The transverse-field Ising model on a 9-site fragment of the face-centred cubic lattice, at Γ = 1

With Pauli matrices on 9 sites, H = C − Γ Σ Xᵢ and C = Σ J ZᵢZⱼ over 16 bonds:
J = 1 on 1–3, 1–4, 1–6, 1–8, 2–5, 2–7, 2–9, 3–5, 3–7, 3–8, 4–6, 4–8, 5–7, 5–9, 6–8, 7–9
Bound the lowest energy E₀.

Bounds are rounded outwards (lower ones down, upper ones up), and the values g(b) are rounded down before they are summed. Errors come from the printed bounds.

C is least, −8, in 2 configurations, such as {1,5,7,8} down, which frustrates 1–8, 2–9, 4–6, 5–7. So −8 − 9×1 = −17 ≤ E₀ ≤ −9, the energy with every X = 1. Give each site half of its bonds' energy, of size at most ½Σ|J|. Xᵢ anticommutes with that, so E₀ ≥ −4×√(1² + 1.5²) − 5×√(1² + 2²) ≥ −18.392. That ignores frustration. Sharing out only 0.3C, and bounding the rest by C's minimum, E₀ ≥ −0.7×8 − 4×√(1² + 0.45²) − 5×√(1² + 0.6²) ≥ −15.818.

No off-diagonal element is positive, so E₀ ≥ min Hψ/ψ over configurations, for any ψ > 0 (Barta). Take ψ = r^(C/2) with r = 0.721. If flipping site i raises C by 2bᵢ, then Hψ/ψ = Σ g(bᵢ) with g(b) = −b/2 − 0.721ᵇ, which is at least −2.271 at b = 4, −1.875 at 3, −1.52 at 2, −1.221 at 1, −1 at 0, −0.887 at −1, −0.924 at −2, −1.169 at −3, −1.701 at −4. The worst configuration at each value of C:
C | configurations | down spins of the worst | Hψ/ψ
−8 | 2 | {1,5,7,8} | g(4) + 4g(2) + 4g(1) ≥ −13.235
−6 | 24 | {2,3,4,6} | g(4) + g(3) + 2g(2) + 2g(1) + 2g(0) + g(−1) ≥ −12.515
−4 | 92 | {1,5,7} | g(4) + 3g(2) + 2g(1) + 2g(−1) + g(−2) ≥ −11.971
−2 | 128 | {1,2,3,4,6} | g(4) + g(3) + g(2) + 2g(0) + 3g(−1) + g(−2) ≥ −11.251
0 | 102 | {3,4,6} | g(4) + 2g(2) + 2g(1) + 2g(−2) + 2g(−3) ≥ −11.939
2 | 64 | {2,3} | g(4) + g(3) + 2g(0) + g(−1) + 2g(−2) + 2g(−3) ≥ −11.219
4 | 32 | {5,7} | 2g(2) + 2g(1) + g(0) + 2g(−3) + 2g(−4) ≥ −12.222
6 | 32 | {1,4} | g(2) + 2g(1) + g(0) + g(−2) + 2g(−3) + 2g(−4) ≥ −11.626
8 | 22 | {4,6} | 2g(1) + 2g(0) + 2g(−3) + 3g(−4) ≥ −11.883
10 | 8 | {2} | g(3) + g(−1) + 2g(−2) + 2g(−3) + 3g(−4) ≥ −12.051
12 | 4 | {1,4,6,8} | g(0) + 2g(−2) + 4g(−3) + 2g(−4) ≥ −10.926
16 | 2 | {} | 4g(−3) + 5g(−4) ≥ −13.181
So Barta's bound is E₀ ≥ −13.235.

The eigenvector certifies −11.46475 ≤ E₀ ≤ −11.46474. It has mean X ≈ 0.77, and weight ≈ 0.16 on the 2 minima of C. Optimized Barta and Rayleigh bounds, with sizes counted after symmetry, and errors from that upper end relative to the 2.46474 that it gains below −9:
  log ψ ∝ C (1 parameter): −13.230 (72%) and −11.250 (8.7%)
  a weight per bond (4 parameters): −11.976 (21%) and −11.364 (4.1%)
  + ZᵢZⱼ at distance 2 (6 parameters): −11.741 (11%) and −11.445 (0.80%)
  + all ZᵢZⱼ (8 parameters): −11.677 (8.6%) and −11.4565 (0.33%)
  + any function of each bᵢ (13 parameters): −11.562 (3.9%) and −11.4618 (0.12%)
Minimizing ⟨H⟩ subject only to ⟨O†O⟩ ≥ 0 needs no enumeration. It gives −11.762 (12%; 27 moments) with O spanned by 1 and single Paulis, −11.762 (12%; 56 moments) with bond ZZ too and −11.482 (0.70%; 268 moments, 0.2 s) with all bond strings.

The two simple lower bounds at other fields, each retuned, with wC shared out among the sites and the rest bounded by C's minimum:
Γ | w | anticommutation ≥ | r | Barta ≥ | E₀ ≤
0.25 | 0.1 | −9.97 | 0.52 | −8.81 | −8.19
3 | 0.95 | −31.45 | 0.8663 | −29.10 | −28.03
10 | 1 | −91.44 | 0.9533 | −90.75 | −90.36